Frustrating spins 1 on a tube of 3 stacked triangles

All 9 sites have spin s = 1. H = Σ J Sᵢ·Sⱼ over 15 bonds:
J = 4 on 1–4, 3–6, 5–8, 6–9
J = 1 on 1–2, 1–3, 4–6, 5–6, 7–8, 8–9
J = x on 2–3, 2–5, 4–5, 4–7, 7–9
As x rises from 0, bound the first point x* at which the ground state's total spin changes.

Bounds are rounded outwards (lower ones down, upper ones up), and the intercepts and slopes of the states' lines are rounded up. Percentages come from the printed bounds.

Write H = A + xB. For x ≤ 0, Lieb–Mattis applies to the sublattices {1,6,8} and {2,3,4,5,7,9}, of spins 3×1 = 3 and 6×1 = 6, so S = 3. Let E be the lowest energy with S = 3, and F that of the other 9 sectors. Certified diagonalization (0.4 s) gives, at x = 0:
S | multiplets | energy ≥ | slope ⟨B⟩ ≤
0 | 232 | −29.352 | −2.547
1 | 603 | −29.971 | −0.757
2 | 750 | −30.341 | 1.065
3 | 672 | −30.699 | 3.266
4 | 468 | −25.763 | 3.689
5 | 258 | −20.170 | 3.499
6 | 111 | −12.037 | 4.032
The 3 sectors left out have energy ≥ −2.796.

Split B into solvable pieces, with S(…) summing spins:
  S₂·S(3,5) ≥ −1×(2 + 1) = −3; likewise S₇·S(4,9)
  S₄·S₅ ≥ −1×(1 + 1) = −2
So B ≥ −2×3 − 2 = −8. By Weyl, F ≥ −30.341 − 8x while E's state at x = 0 gives E ≤ −30.698 + 3.266x, so x* ≥ 0.357/11.266 ≥ 0.0316.

E and F are concave, so they lie above their chords and below their states' lines ⟨A⟩ + x⟨B⟩. The spin holds while one of E's lines is under F's chords, and has changed once one of F's lines is under E's chords. A coarse scan first finds the spin changed at x = 0.5, so start there.
x = 0.5: E ≥ −29.3 with line −30.411 + 2.226x, and F ≥ −30.881 (S = 0) with line −29.118 − 3.524x.
  −30.698 + 3.266x minus F's chord is −0.357 at 0 and 1.816 at 0.5, so x* ≥ 0.5×0.357/2.173 ≥ 0.082.
  S = 2's line from x = 0, −30.34 + 1.065x, minus E's chord is 0.359 at 0 and −0.5075 at 0.5, so x* ≤ 0.5×0.359/0.8665 ≤ 0.21.
x = 0.15: E ≥ −30.227 with line −30.679 + 3.018x, and F ≥ −30.208 (S = 2) with line −30.313 + 0.701x.
  [0, 0.15] is safe: at worst, at 0.15, −30.226 < −30.208.
  −30.679 + 3.018x minus F's chord is −0.0183 at 0.15 and 1.711 at 0.5, so x* ≥ 0.15 + 0.35×0.0183/1.7293 ≥ 0.1537.
  −30.313 + 0.701x minus E's chord is 0.01915 at 0.15 and −0.6625 at 0.5, so x* ≤ 0.15 + 0.35×0.01915/0.68165 ≤ 0.1599.
x = 0.163: E ≥ −30.1874 with line −30.6753 + 2.9936x, and F ≥ −30.1991 (S = 2) with line −30.308 + 0.6688x.
  −30.6753 + 2.9936x minus F's chord is −0.01826 at 0.15 and 0.0117568 at 0.163, so x* ≥ 0.15 + 0.013×0.01826/0.0300168 ≥ 0.1579.
  −30.308 + 0.6688x minus E's chord is 0.01932 at 0.15 and −0.0115856 at 0.163, so x* ≤ 0.15 + 0.013×0.01932/0.0309056 ≤ 0.1582.

So 0.1579 ≤ x* ≤ 0.1582. The width is 0.19% of the lower end, and Weyl's bound reached 20% of that end. To first order in x, S = 2 would cross at (−30.341 + 30.699)/(3.266 − 1.065) ≈ 0.163. Classical spins start to cant near 0.194. Further diagonalization finds a ground state with S = 2 at x = 0.159; S = 0 at x = 0.5, 1, 1.5, 2, 3, 5 and 10.